Three-index conditions on a few orbitals: the methaniminyl radical (H₂CN) with C–N at 2.1 Å, (9e, 9o)

The model geometry is planar C2v, with these bond lengths in Å: C–N 1.24; each C–H 1.11. Angle: H1–C–H2 117°. From there C–N is set to 2.1 Å, the pieces moving rigidly. H is the Coulomb Hamiltonian of 9 electrons in the 9 natural orbitals of a ²B₂ CASSCF/STO-3G solution, with 3 inner orbitals (3 a₁) kept full. This finite model is defined by its integrals in double precision, and its lower bounds say nothing about the continuum.

Orbitals (C2v labels; main atomic weights):
1 (a₁): σ(C–H); H 1s 46%, C 2s 46%
2 (b₂): σ(C–H); C 2p 54%, H 1s 46%
3 (a₁): σ(C–N); N 2p 51%, C 2p 36%
4 (b₁): π(C–N); N 2p 52%, C 2p 48%
5 (b₂): N 2p
6 (b₁): π*(C–N); C 2p 52%, N 2p 48%
7 (a₁): σ*(C–N); N 2p 48%, C 2p 34%
8 (a₁): σ*(C–H); H 1s 52%, C 2s 28%
9 (b₂): σ*(C–H); H 1s 53%, C 2p 46%

The determinant Φ with occupations |222210000⟩ and unpaired spins up lies at −91.8686 hartree. E is H's lowest doublet eigenvalue, in millihartree (mEh) from there, and −E will be called the correlation energy. On which orbitals must T1 and T2′ be imposed to mend the DQG lower bound?

Energy bounds are rounded outwards (lower ones down, upper ones up). The gaps and percentages that follow come from the printed numbers.

⟨H⟩ is linear in the one- and two-electron density matrices (the moments), so its minimum under conditions that every state obeys is a lower bound, here certified in interval arithmetic. The minimizing moments are called the optimum. With annihilators a, occupations n = a†a and their total N, ⟨B†B⟩ ≥ 0 for any linear combination B of monomials aa (D), a†a† (Q) or a†a (G). For aaa (T1) or a†aa (T2), the three-electron terms cancel in ⟨B†B + BB†⟩ ≥ 0. T2′ is ⟨B†B + CC†⟩ ≥ 0, where C is of type a†aa and B adds single annihilators to it. With S_z = S = 1/2, the sum rules are ⟨X(N↑ − 5)⟩ = ⟨X(N↓ − 4)⟩ = ⟨XS₊⟩ = 0 for X = 1 or a†a.

Full CI (2,252 ²B₂ functions) gives a state Ψ with the leading weights |222210000⟩ 0.389, |222012000⟩ 0.198, |222111000⟩ 0.163, |221111100⟩ 0.069, |220210200⟩ 0.042, |220012200⟩ 0.034 and occupations 1.978, 1.971, 1.670, 1.216, 1.000, 0.784, 0.331, 0.026, 0.024. With such a weight, Φ may lie well above the Hartree–Fock determinant, which would make relative gaps look smaller. Ψ proves E ≤ −360.133 and is numerically exact, so a lower bound's gap to that is its own slack. DQG gives E ≥ −389.4 in 1.8 s, a gap of 29.267 mEh, or 8.1% of the correlation energy.

Restricted to k orbitals, T1 and T2′ are matrices with one row for each operator, or C(2k,3) + 2k C(2k,2) + 2k rows. The DQG optimum, with (uncertified) occupations 1.965, 1.961, 1.690, 1.231, 1.000, 0.762, 0.320, 0.036, 0.034, violates them by over 10⁻⁵ on 18 of the 36 pairs, 78 of the 84 triples and 126 of the 126 quadruples of orbitals. An eigenvalue is the least value of a condition's mean square over B with coefficients of norm 1. Each line below adds the conditions on one of the most violated sets to DQG, or on all sets of a size at once, as separate matrices.
orbitals | rows | lowest eigenvalue | E ≥ | DQG gap closed
{4,6} | 32 | −0.0042 | −389.3 | 0.3%
{7,8} | 32 | −0.0036 | −389.4 | 0%
{3,5,7} | 116 | −0.036 | −387.9 | 5.1%
{3,4,7} | 116 | −0.010 | −389.2 | 0.7%
{1,5,8} | 116 | −0.0092 | −389.0 | 1.4%
{3,4,6,7} | 288 | −0.039 | −386.4 | 10%
{3,4,5,7} | 288 | −0.038 | −387.4 | 6.8%
{3,5,6,7} | 288 | −0.037 | −387.6 | 6.2%
{3,5,7,9} | 288 | −0.037 | −387.6 | 6.2%
all pairs | 1152 | – | −389.2 | 0.7%

Now grow the best of those quadruples, 3 [σ(C–N)], 4 [π(C–N)], 6 [π*(C–N)] and 7 [σ*(C–N)], by adding each time the orbital that exposes the lowest eigenvalue. The DQG optimum violates T1 on the set. Take B₁ = a₆↑a₃↓a₃↑ and B₂ = a₇↑a₄↓a₃↑ (braces are anticommutators).
rounded mean of | Ψ | DQG
{B₁†, B₁} = n₃↑n₃↓n₆↑ + (1−n₃↑)(1−n₃↓)(1−n₆↑) = 1 − n₃↑ − n₃↓ − n₆↑ + n₃↑n₃↓ + n₃↑n₆↑ + n₃↓n₆↑ | 0.392 | 0.420
{B₂†, B₂} = n₃↑n₄↓n₇↑ + (1−n₃↑)(1−n₄↓)(1−n₇↑) | 0.068 | 0.025
{B₁†, B₂} = [n₃↑ + (1−n₃↑)]a†₃↓a†₆↑a₇↑a₄↓ = a†₃↓a†₆↑a₇↑a₄↓ | 0.145 | 0.130
In the last column the cross term's size exceeds the Cauchy–Schwarz limit √(0.420×0.025) = 0.102. For B = B₁ − 3B₂, ⟨B†B + BB†⟩ = 0.420 + 9×0.025 − 6×0.130 = −0.135, against 0.134 in Ψ.
The DQG optimum violates T2′ on the set. Take B₁ = a†₆↑a₇↓a₇↑ and B₂ = a†₄↓a₇↓a₃↓.
rounded mean of | Ψ | DQG
{B₁†, B₁} = (1−n₆↑)n₇↑n₇↓ + n₆↑(1−n₇↑)(1−n₇↓) = n₆↑ − n₆↑n₇↑ − n₆↑n₇↓ + n₇↑n₇↓ | 0.392 | 0.417
{B₂†, B₂} = n₃↓(1−n₄↓)n₇↓ + (1−n₃↓)n₄↓(1−n₇↓) | 0.068 | 0.027
{B₁†, B₂} = [n₇↓ + (1−n₇↓)]a†₄↓a†₇↑a₆↑a₃↓ = a†₄↓a†₇↑a₆↑a₃↓ | 0.145 | 0.130
In the last column the cross term's size exceeds the Cauchy–Schwarz limit √(0.417×0.027) = 0.106. For B = B₁ − 3B₂, ⟨B†B + BB†⟩ = 0.417 + 9×0.027 − 6×0.130 = −0.120, against 0.134 in Ψ. With 288 rows on {3,4,6,7} (2.1 s), E ≥ −386.4: 10% of the DQG gap is closed.

Adding orbital 1, 2, 5, 8 or 9 would expose an eigenvalue of −0.011, −0.0066, −0.030, −0.012 or −0.0080, so 5 [N 2p] is next. The previous optimum violates T1 on the enlarged set. Take B₁ = a₇↓a₇↑a₅↑ and B₂ = a₇↑a₅↓a₃↑.
rounded mean of | Ψ | optimum
{B₁†, B₁} = n₅↑n₇↑n₇↓ + (1−n₅↑)(1−n₇↑)(1−n₇↓) = 1 − n₅↑ − n₇↑ − n₇↓ + n₅↑n₇↑ + n₅↑n₇↓ + n₇↑n₇↓ | 0.198 | 0.178
{B₂†, B₂} = n₃↑n₅↓n₇↑ + (1−n₃↑)(1−n₅↓)(1−n₇↑) | 0.061 | 0.041
{B₁†, B₂} = −[n₇↑ + (1−n₇↑)]a†₅↑a†₇↓a₅↓a₃↑ = −a†₅↑a†₇↓a₅↓a₃↑ | −0.106 | −0.105
In the last column the cross term's size exceeds the Cauchy–Schwarz limit √(0.178×0.041) = 0.085. For B = B₁ + 2B₂, ⟨B†B + BB†⟩ = 0.178 + 4×0.041 − 4×0.105 = −0.078, against 0.018 in Ψ.
The previous optimum violates T2′ on the enlarged set. Take B₁ = a†₅↓a₇↓a₇↑ and B₂ = a†₅↑a₇↑a₃↑.
rounded mean of | Ψ | optimum
{B₁†, B₁} = (1−n₅↓)n₇↑n₇↓ + n₅↓(1−n₇↑)(1−n₇↓) = n₅↓ − n₅↓n₇↑ − n₅↓n₇↓ + n₇↑n₇↓ | 0.198 | 0.181
{B₂†, B₂} = n₃↑(1−n₅↑)n₇↑ + (1−n₃↑)n₅↑(1−n₇↑) | 0.061 | 0.040
{B₁†, B₂} = −[n₇↑ + (1−n₇↑)]a†₅↑a†₇↓a₅↓a₃↑ = −a†₅↑a†₇↓a₅↓a₃↑ | −0.106 | −0.105
In the last column the cross term's size exceeds the Cauchy–Schwarz limit √(0.181×0.040) = 0.085. For B = B₁ + 2B₂, ⟨B†B + BB†⟩ = 0.181 + 4×0.040 − 4×0.105 = −0.079, against 0.018 in Ψ. With 580 rows on {3,4,5,6,7} (2.4 s), E ≥ −384.8: 16% of the DQG gap is closed.

Adding orbital 1, 2, 8 or 9 would expose an eigenvalue of −0.0094, −0.010, −0.012 or −0.010, so 8 [σ*(C–H)] is next. The previous optimum violates T1 on the enlarged set. Take B₁ = a₈↓a₅↓a₅↑ and B₂ = a₇↓a₅↓a₅↑.
rounded mean of | Ψ | optimum
{B₁†, B₁} = n₅↑n₅↓n₈↓ + (1−n₅↑)(1−n₅↓)(1−n₈↓) = 1 − n₅↑ − n₅↓ − n₈↓ + n₅↑n₅↓ + n₅↑n₈↓ + n₅↓n₈↓ | 0.0001 | 0.0007
{B₂†, B₂} = n₅↑n₅↓n₇↓ + (1−n₅↑)(1−n₅↓)(1−n₇↓) | 0.0001 | 0.0002
{B₁†, B₂} = [n₅↑n₅↓ − (1−n₅↑)(1−n₅↓)]a†₈↓a₇↓ = −(1 − n₅↑ − n₅↓)a†₈↓a₇↓ | 0.0000 | 0.0025
In the last column the cross term's size exceeds the Cauchy–Schwarz limit √(0.0007×0.0002) = 0.0004. For B = B₁ − B₂, ⟨B†B + BB†⟩ = 0.0007 + 0.0002 − 2×0.0025 = −0.0041, against 0.0002 in Ψ.
The previous optimum violates T2′ on the enlarged set. For B = a†₈↓a₈↑a₆↑, {B†, B} = n₆↑n₈↑(1−n₈↓) + (1−n₆↑)(1−n₈↑)n₈↓ = n₈↓ + n₆↑n₈↑ − n₆↑n₈↓ − n₈↑n₈↓ has the mean 0.0052 in Ψ, but −0.0009 in that optimum. With 1,024 rows on {3,4,5,6,7,8} (2.2 s), E ≥ −384.0: 18% of the DQG gap is closed.

Adding orbital 1, 2 or 9 would expose an eigenvalue of −0.024, −0.0098 or −0.0092, so 1 [σ(C–H)] is next. With 1,652 rows on {1,3,4,5,6,7,8} (3.8 s), E ≥ −376.89: 43% of the DQG gap is closed.

Adding orbital 2 or 9 would expose an eigenvalue of −0.012 or −0.0096, so 2 [σ(C–H)] is next. With 2,496 rows on {1,2,3,4,5,6,7,8} (9.3 s), E ≥ −371.73: 60% of the DQG gap is closed.

Orbital 9 [σ*(C–H)] comes last. With 3,588 rows on {1,2,3,4,5,6,7,8,9} (27 s), E ≥ −361.461: 95% of the DQG gap is closed, and 1.328 mEh (0.37% of the correlation energy) is left.

So 8 of the 9 orbitals, with 70% of the rows, bring 63% of what all 9 gain.